A ladder of bounds on the lowest ¹Σg⁺, ³Σu⁺ and ¹Σu⁺ levels of Be₂Li⁹⁺ (line, R = 1.25 bohr)

Two electrons move in the continuum around fixed nuclei: Be(1), Li and Be(2) lie on a line in that order, with spacing R, where R = 1.25. In atomic units Ĥ = h₁ + h₂ + 1/r₁₂, with h = −∇²/2 − 4/r_Be(1) − 3/r_Li − 4/r_Be(2). Energies omit the nuclear repulsion, 2·12/1.25 + 16/2.5 = 25.6. The point group is D∞h, of whose rotations about the z axis only multiples of 45° are used to sort the states. In each of the sectors ¹Σg⁺ (totally symmetric), ³Σu⁺ (transforming like z) and ¹Σu⁺, the levels are E₀ ≤ E₁ ≤ …, with each multiplet counted once. Enclose E₀.

Bounds are rounded outwards (lower ones and ρ down, upper ones up). Percentage gaps come from the printed numbers.

The simplest bound unites the centres. With the hydrogen-like g_A = −∇²/2 − 11/r_A, h = (4/11)g_Be(1) + (3/11)g_Li + (4/11)g_Be(2), so dropping the repulsion and filling each g's shells gives at least −121 for singlets (1s²) and −75.625 for triplets (1s 2s). The states of h below −4 are counted by the eigenvalues above 1 of its Birman–Schwinger kernel. Expanding that in 1518 Sturmians, with a bound on the rest, shows that eigenvalue number 16 is at most 0.955, so there are only 15: 4×σg + 3×σu + 2×πu + πg + δg. Gaussian orbitals |i⟩ approximate those, and 2×πu + 2×σg + 2×σu + πg more allow for correlation. Bounds on their residuals prove h ≥ Σ eᵢ|i⟩⟨i| − 4(1 − P), where P projects on all 25. These are the main ones used below, with their radius about the centre of charge, their mean inverse distance from each kind of centre (which shows where they sit) and their e:

orbital | √⟨r²⟩ | ⟨1/r_Be(1)⟩ | ⟨1/r_Li⟩ | e
1σg | 1.20 | 1.98 | 1.10 | −12.202
1σu | 1.28 | 2.19 | 0.83 | −12.056
2σg | 0.729 | 1.07 | 2.87 | −10.538
2σu | 1.1 | 1.04 | 1.22 | −6.082
3σg | 1.5 | 0.70 | 1.12 | −5.449

¹Σg⁺ has 6·7/2 (σg⊗σg) + 5·6/2 (σu⊗σu) + 4·5/2 (πu⊗πu) + 2·3/2 (πg⊗πg) + 1·2/2 (δg⊗δg) = 50 configurations. ³Σu⁺ has 6·5 (σg⊗σu) + 4·2 (πu⊗πg) = 38 configurations. ¹Σu⁺ has 6·5 (σg⊗σu) + 4·2 (πu⊗πg) = 38 configurations. Without repulsion a configuration has its bare energy, the sum of its e. A state with an electron outside P is only known to lie above −12.202 − 4 = −16.202, a ceiling on every bound from these orbitals. Bazley's projection restores part of the repulsion: by Cauchy–Schwarz, 1/r₁₂ is at least the operator that is (Q r₁₂ Q)⁻¹ on a set Q of configurations and 0 elsewhere, so that replacement lowers every level.

Alone in Q, a configuration is lifted by 1/⟨r₁₂⟩, which is less than its true ⟨1/r₁₂⟩, while the others stay at their bare energies. The lowest few are:

sector | configuration | bare | ⟨r₁₂⟩ | bare + 1/⟨r₁₂⟩ | ⟨1/r₁₂⟩
¹Σg⁺ | (1σg)² | −12.202 − 12.202 = −24.404 | 1.444 | −23.71 | 1.31
¹Σg⁺ | (1σu)² | −12.056 − 12.056 = −24.112 | 1.505 | −23.45 | 1.45
¹Σg⁺ | 1σg 2σg | −12.202 − 10.538 = −22.740 | 1.215 | −21.92 | 1.29
¹Σg⁺ | (2σg)² | −10.538 − 10.538 = −21.076 | 0.8858 | −19.95 | 1.72
³Σu⁺ | 1σg 1σu | −12.202 − 12.056 = −24.258 | 2.322 | −23.83 | 0.459
³Σu⁺ | 1σu 2σg | −12.056 − 10.538 = −22.594 | 1.493 | −21.92 | 0.776
³Σu⁺ | 1σg 2σu | −12.202 − 6.082 = −18.284 | 1.481 | −17.61 | 0.866
³Σu⁺ | 1σu 3σg | −12.056 − 5.449 = −17.505 | 1.828 | −16.96 | 0.638
¹Σu⁺ | 1σg 1σu | −12.202 − 12.056 = −24.258 | 0.6362 | −22.69 | 2.26
¹Σu⁺ | 1σu 2σg | −12.056 − 10.538 = −22.594 | 1.237 | −21.79 | 1.10
¹Σu⁺ | 1σg 2σu | −12.202 − 6.082 = −18.284 | 1.434 | −17.59 | 1.09
¹Σu⁺ | 1σu 3σg | −12.056 − 5.449 = −17.505 | 1.821 | −16.96 | 0.688

With Q made of all configurations of the lowest orbitals (11 s in all), each sector's first two levels are bounded as follows:

orbitals | size of Q in ¹Σg⁺ | E₀ ≥ | E₁ ≥ | size of Q in ³Σu⁺ | E₀ ≥ | E₁ ≥ | size of Q in ¹Σu⁺ | E₀ ≥ | E₁ ≥
1 | 1 | −24.112 | −23.712 | 0 | −24.258 | −22.594 | 0 | −24.258 | −22.594
2 | 2 | −23.840 | −22.740 | 1 | −23.828 | −22.594 | 1 | −22.687 | −22.594
3 | 4 | −23.830 | −22.641 | 2 | −23.815 | −21.886 | 2 | −22.675 | −21.585
5 | 5 | −23.830 | −22.638 | 2 | −23.815 | −21.886 | 2 | −22.675 | −21.585
8 | 8 | −23.829 | −22.630 | 5 | −23.813 | −21.850 | 5 | −22.659 | −21.525
15 | 21 | −23.827 | −22.597 | 14 | −23.812 | −21.845 | 14 | −22.626 | −21.504
19 | 33 | −23.826 | −22.577 | 23 | −23.811 | −21.836 | 23 | −22.608 | −21.466
25 | 50 | −23.824 | −22.514 | 38 | −23.809 | −21.831 | 38 | −22.544 | −21.416

For a normalized ψ of K symmetrized correlated Gaussians, λ = ⟨Ĥ⟩ is an upper bound and r = (Ĥ − λ)ψ is the residual. If λ < ρ ≤ E₁, then (Ĥ − E₀)(Ĥ − ρ) ≥ 0, which gives Temple's E₀ ≥ λ − ‖r‖²/(ρ − λ). Even with half its kinetic energy, h is certified to stay above −26. So with T the electrons' kinetic energy and any s > 0, Ĥ + c ≥ (T + s)/2 for c = 52 + s/2. Dividing the product by Ĥ + c discounts the residual's short wavelengths, and gives the weighted bound E₀ ≥ λ − μ(ρ + c)/(ρ − λ) for a certified μ ≥ 2⟨r|(T + s)⁻¹|r⟩. Both norms are rounded up far enough to cover the rounding of λ.

¹Σg⁺ has ρ = −22.514, s = 10 and c = 57:

K | λ | ‖r‖² | μ | Temple's bound | weighted bound | seconds
4 | −23.632 | 92.4 | 0.226 | −106.3 | −30.604 | 0.07
8 | −23.770 | 59.4 | 0.0873 | −71.1 | −26.167 | 0.1
16 | −23.805 | 27.1 | 0.0202 | −44.8 | −24.345 | 0.3
32 | −23.8149 | 16.0 | 0.00309 | −36.2 | −23.8969 | 0.7
64 | −23.81604 | 4.88 | 0.000297 | −27.57 | −23.82391 | 2.4
128 | −23.816149 | 2.15 | 1.95×10⁻⁵ | −25.47 | −23.816666 | 8.3
256 | −23.8161552 | 1.05 | 2.26×10⁻⁶ | −24.623 | −23.8162151 | 38

In the last row ρ − λ = 1.3021552, so the weighted bound subtracts 2.26×10⁻⁶·34.486/1.3021552 ≤ 0.0000599.

³Σu⁺ has ρ = −21.831, s = 10 and c = 57:

K | λ | ‖r‖² | μ | Temple's bound | weighted bound | seconds
4 | −23.632 | 92.4 | 0.225 | −75.0 | −28.026 | 0.07
8 | −23.765 | 59.5 | 0.0826 | −54.6 | −25.268 | 0.2
16 | −23.797 | 25.6 | 0.0130 | −36.9 | −24.030 | 0.4
32 | −23.8023 | 13.4 | 0.00159 | −30.60 | −23.8307 | 1.3
64 | −23.80290 | 4.29 | 0.000116 | −25.98 | −23.80497 | 4.0
128 | −23.802948 | 1.68 | 7.47×10⁻⁶ | −24.655 | −23.803082 | 11
256 | −23.8029508 | 0.988 | 1.50×10⁻⁶ | −24.304 | −23.8029776 | 43

In the last row ρ − λ = 1.9719508, so the weighted bound subtracts 1.50×10⁻⁶·35.169/1.9719508 ≤ 0.0000268.

¹Σu⁺ has ρ = −21.416, s = 10 and c = 57:

K | λ | ‖r‖² | μ | Temple's bound | weighted bound | seconds
4 | −21.932 | 97.9 | 0.874 | −211.7 | −82.205 | 0.1
8 | −22.314 | 68.3 | 0.245 | −98.4 | −32.023 | 0.2
16 | −22.406 | 39.1 | 0.0518 | −62.0 | −24.268 | 0.5
32 | −22.426 | 16.1 | 0.00683 | −38.4 | −22.667 | 0.9
64 | −22.4292 | 6.96 | 0.000711 | −29.30 | −22.4542 | 2.6
128 | −22.42951 | 2.55 | 5.35×10⁻⁵ | −24.95 | −22.43139 | 11
256 | −22.429534 | 0.904 | 7.82×10⁻⁶ | −23.322 | −22.429809 | 38

In the last row ρ − λ = 1.013534, so the weighted bound subtracts 7.82×10⁻⁶·35.584/1.013534 ≤ 0.000275.

Here are the lower bounds together. In brackets is each one's gap to the best upper bound, relative to the ionization energy (the ion's ground energy, from a separate trial function, less this level's upper bound: −12.199 + 23.816 = 11.617 for ¹Σg⁺, −12.199 + 23.802 = 11.603 for ³Σu⁺, −12.199 + 22.429 = 10.230 for ¹Σu⁺).

method | ¹Σg⁺ | ³Σu⁺ | ¹Σu⁺
united centres | −121 (837%) | −75.625 (447%) | −121 (964%)
bare | −24.404 (5.1%) | −24.258 (3.9%) | −24.258 (18%)
Bazley, one configuration | −24.112 (2.5%) | −23.828 (0.22%) | −22.687 (2.5%)
Bazley, 25 orbitals | −23.824 (0.068%) | −23.809 (0.052%) | −22.544 (1.1%)
Temple | −24.623 (6.9%) | −24.304 (4.3%) | −23.322 (8.7%)
weighted | −23.8162151 (0.00052%) | −23.8029776 (0.00023%) | −22.429809 (0.0027%)
E₀ ∈ | [−23.8162151, −23.8161552] | [−23.8029776, −23.8029508] | [−22.429809, −22.429534]

³Σu⁺ − ¹Σg⁺ is in [0.0131776, 0.0132643], and the first row whose bound on ³Σu⁺ proves that order is "Bazley, 25 orbitals". ¹Σu⁺ − ¹Σg⁺ is in [1.3863462, 1.3866811], and the first row whose bound on ¹Σu⁺ proves that order is "Bazley, one configuration". Adding 25.6 for the centres puts ¹Σg⁺ above 1.783, at least 17.783 above separated ground-state Be³⁺ + Be³⁺ + Li³⁺ (−8 − 8 = −16). Adding 25.6 for the centres puts ³Σu⁺ above 1.797, at least 17.797 above separated ground-state Be³⁺ + Be³⁺ + Li³⁺. The lowest triplet is ³Σu⁺, as the same methods give ³Σg⁺ ≥ −21.953, ³Πu ≥ −17.935, ³Πg ≥ −17.813 and at least −16.202 in every other sector. The last trial functions have these means, which are not bounds (Σ runs over the electrons, and equivalent centres are averaged):

state | kinetic energy | r₁₂ | 1/r₁₂ | Σ1/r_Be(1) | Σ1/r_Li
¹Σg⁺ | 14.942 | 2.34 | 0.459 | 4.194 | 1.887
³Σu⁺ | 15.130 | 2.37 | 0.443 | 4.231 | 1.842
¹Σu⁺ | 12.295 | 1.05 | 1.332 | 3.363 | 3.050